Density inequalities against level counting for Md

In atomic units and in the continuum, 101 electrons around a fixed charge 101 have H = Σ (pᵢ²/2 − 101/rᵢ) + Σ 1/rᵢⱼ, with 5050 pairs. Bound the lowest energy E.

Final and intermediate bounds are rounded outwards (lower ones down, upper ones up) unless marked ≈, with the constant K rounded down. Gaps come from the printed bounds.

1. No repulsion. The kinetic energy at density ρ is at least K∫ρ^(5/3) (Lieb–Thirring), with K = 2.23 (Frank, Hundertmark, Jex and Nam), and Kρ^(5/3) − Wρ ≥ −cW₊^(5/2) with c = 0.4(0.6/K)^(3/2). Here c ≤ 0.0559. Write 101/r = W + 101/0.44, so that W > 0 only for r < 0.44 and ∫W₊^(5/2) = (5π²/4)·101^(5/2)·√0.44 ≤ 839000. Then E ≥ −0.0559·839000 − 101·101/0.44 ≥ −70090.

2. Screening. By Lieb and Oxford, Σ 1/rᵢⱼ averages at least the Hartree energy D less 1.68∫ρ^(4/3). Since 1.68ρ^(4/3) ≤ 0.05ρ^(5/3) + 0.84²ρ/0.05, that costs 0.84²·101/0.05 ≤ 1426 and leaves K = 2.18, with c ≤ 0.0578. By convexity D ≥ ∫ρu/r − ½∫u′²dr for any u(r) with u(0) = 0.
Take u = 101 − 101(1 − x)² for x = r/0.4 below 1, and u = 101 beyond. Then (101 − u)/r = W, with W = 101(1 − x)²/r inside and W = 0 outside.
½∫u′²dr = (101²·4/3)/0.8 ≤ 17010 and ∫W₊^(5/2) = 4π·(512/693)·101^(5/2)·√0.4 ≤ 602000, so
E ≥ −0.0578·602000 − 17010 − 1426 ≥ −53240.
With u = 101 − 101/(1 + 4r)² the potential left over has rW = 101/(1 + 4r)².
½∫u′²dr = 2·101²·4/5 ≤ 16330 and ∫W₊^(5/2) = (35π²/32)·101^(5/2)/√4 ≤ 553400, so
E ≥ −0.0578·553400 − 16330 − 1426 ≥ −49750.

3. Counting levels instead. Without repulsion the electrons fill the shells −10201/(2n²) as 2, 8, 18, 32, 41, and E ≥ −(10201/2)·(2 + 8/4 + 18/9 + 32/16 + 41/25) ≥ −49170.

4. A trial state. For this bound, take the filling 1s² 2p⁶ 2s² 3d¹⁰ 3s² 3p⁶ 4f¹⁴ 4s² 4p⁶ 4d¹⁰ 5g¹⁸ 5s² 5p⁶ 5d¹⁰ 5f⁵, which needn't be the atom's own. Average over determinants and drop exchange. By Newton's theorem each pair repels by at most ⟨1/r⟩ of its later member, so each subshell sees a point charge Z* and can be hydrogenic. Within a nodeless one there is a further factor 1 − C(4n, 2n)/16ⁿ, at most 5/8 for 1s, 0.73 for 2p, 0.78 for 3d, 0.81 for 4f and 0.83 for 5g. Some combination of hydrogenic 4f and 5f is orthogonal to the 4f already chosen, and serves as 5f with energy at most −Z*²/50; likewise for 2s, 3s, 3p, 4s, 4p, 4d, 5s, 5p and 5d.
1s²: Z* = 101 − 5/16 = 100.6875, energy −2·100.6875²/2 ≤ −10137
2p⁶: Z* = 101 − 2 − 2.5·0.73 = 97.175, energy −6·97.175²/8 ≤ −7082
2s²: Z* = 101 − 8 − 0.5 = 92.5, energy −2·92.5²/8 ≤ −2139
3d¹⁰: Z* = 101 − 10 − 4.5·0.78 = 87.49, energy −10·87.49²/18 ≤ −4252
3s²: Z* = 101 − 20 − 0.5 = 80.5, energy −2·80.5²/18 ≤ −720
3p⁶: Z* = 101 − 22 − 2.5 = 76.5, energy −6·76.5²/18 ≤ −1950
4f¹⁴: Z* = 101 − 28 − 6.5·0.81 = 67.735, energy −14·67.735²/32 ≤ −2007
4s²: Z* = 101 − 42 − 0.5 = 58.5, energy −2·58.5²/32 ≤ −213
4p⁶: Z* = 101 − 44 − 2.5 = 54.5, energy −6·54.5²/32 ≤ −556
4d¹⁰: Z* = 101 − 50 − 4.5 = 46.5, energy −10·46.5²/32 ≤ −675
5g¹⁸: Z* = 101 − 60 − 8.5·0.83 = 33.945, energy −18·33.945²/50 ≤ −414
5s²: Z* = 101 − 78 − 0.5 = 22.5, energy −2·22.5²/50 ≤ −20
5p⁶: Z* = 101 − 80 − 2.5 = 18.5, energy −6·18.5²/50 ≤ −41
5d¹⁰: Z* = 101 − 86 − 4.5 = 10.5, energy −10·10.5²/50 ≤ −22
5f⁵: Z* = 101 − 96 − 2 = 3, energy −5·3²/50 = −0.9
The sum is −30228.9, and rounding up, E ≤ −30220.

Result: −49170 ≤ E ≤ −30220. Relative to the trial state's total binding, 30220, the gaps are 132% (Lieb–Thirring), 76.2% (quadratic screening), 64.6% (algebraic screening) and 62.7% (bare shells). A numerical mean field gives −32030 (uncertified), 17140 above the lower bound and 1810 below the upper. Steps 1 and 3 bound the same operator, and step 1 is 20920 lower. With its radius retuned it scales as 1/K, so the semiclassical K = 2.871 would give −70090·2.23/2.871 ≈ −54400. Screening wins back 20340, which is less than that loss of 20920.